Twisting H₄³⁺

In shape I: Nuclei 1,2 (charge 1) are at height z = 1.12, 2.8 from the z axis, at azimuths 0° and 180°; nuclei 3,4 (charge 1) are at height z = −1.12, 2.8 from the z axis, at azimuths 0° and 180°. They are held fixed. The last azimuths are increased by 30° in II, 60° in III and 90° in IV. An electron in ℝ³ has H = −½Δ − Σ Zᵢ/rᵢ in atomic units, Zᵢ being the 4 charges and rᵢ its distances to them. How do I, II, III and IV rank by the ground energy E, and by E + U with the nuclear repulsion U?

Bounds are rounded outwards (lower ones down, upper ones up). Differences and the percentage come from the printed bounds.

First, each one's point group, its repulsion, and the upper bound from an atomic orbital exp(−Zᵢrᵢ) on the best site:
I (D₂h): U = 2/2.24 + 2/5.6 + 2/√36.3776 is in [1.5815, 1.5816]. Site 1 feels the potential 1/2.24 + 1/5.6 + 1/6.03 ≈ 0.791, and gives E ≤ −1.27.
II (D₂): U = 2/2.668018 + 2/5.6 + 2/5.854646 is in [1.4483, 1.4484]. Site 1 feels the potential 1/2.67 + 1/5.6 + 1/5.85 ≈ 0.724, and gives E ≤ −1.21.
III (D₂): U = 2/√12.8576 + 2/√28.5376 + 2/5.6 is in [1.2892, 1.2893]. Site 1 feels the potential 1/3.59 + 1/5.34 + 1/5.6 ≈ 0.644, and gives E ≤ −1.14.
IV (D₂d): U = 4/√20.6976 + 2/5.6 is in [1.2363, 1.2364]. Site 1 feels the potential 2/4.55 + 1/5.6 ≈ 0.618, and gives E ≤ −1.11.

By Lieb's monotonicity theorem, E can't fall if none of the 6 distances shrinks. No matching of equal nuclei does that for any two of I, II, III and IV.

Write E = −k²/2. Relative to −½Δ + k²/2, each k/rᵢ has the eigenvalue 1/n on the nth shell of Sturmians (hydrogen orbitals with exponent k) about its site. Raising these to 1/(N+1) past shell N can only strengthen the attraction, and dropping them only weaken it, so finite matrices enclose E (Birman–Schwinger). The table has these enclosures, and how many of the 6 pairs they order.
N | I | II | III | IV | by E | by E+U | time
2 | [−2.11, −0.97] | [−2.05, −0.88] | [−2.01, −0.76] | [−2.01, −0.71] | 0 | 0 | 30 ms
4 | [−1.58, −1.15] | [−1.49, −1.12] | [−1.38, −1.09] | [−1.35, −1.08] | 0 | 0 | 30 ms
6 | [−1.46, −1.31] | [−1.38, −1.27] | [−1.280, −1.203] | [−1.247, −1.174] | 3 | 3 | 50 ms
8 | [−1.426, −1.374] | [−1.354, −1.311] | [−1.260, −1.225] | [−1.227, −1.194] | 5 | 5 | 0.1 s
12 | [−1.414, −1.398] | [−1.343, −1.328] | [−1.250, −1.238] | [−1.218, −1.207] | 6 | 6 | 0.7 s

With the best bounds above, the differences in E are II − I in [0.055, 0.086], III − II in [0.078, 0.105] and IV − III in [0.020, 0.043]. So I < II < III < IV. The widest enclosure is 8.9% of the least difference between I and IV, 0.18. The differences in E + U are III − IV in [0.009, 0.033], II − III in [0.054, 0.082] and I − II in [0.047, 0.079]. So IV < III < II < I.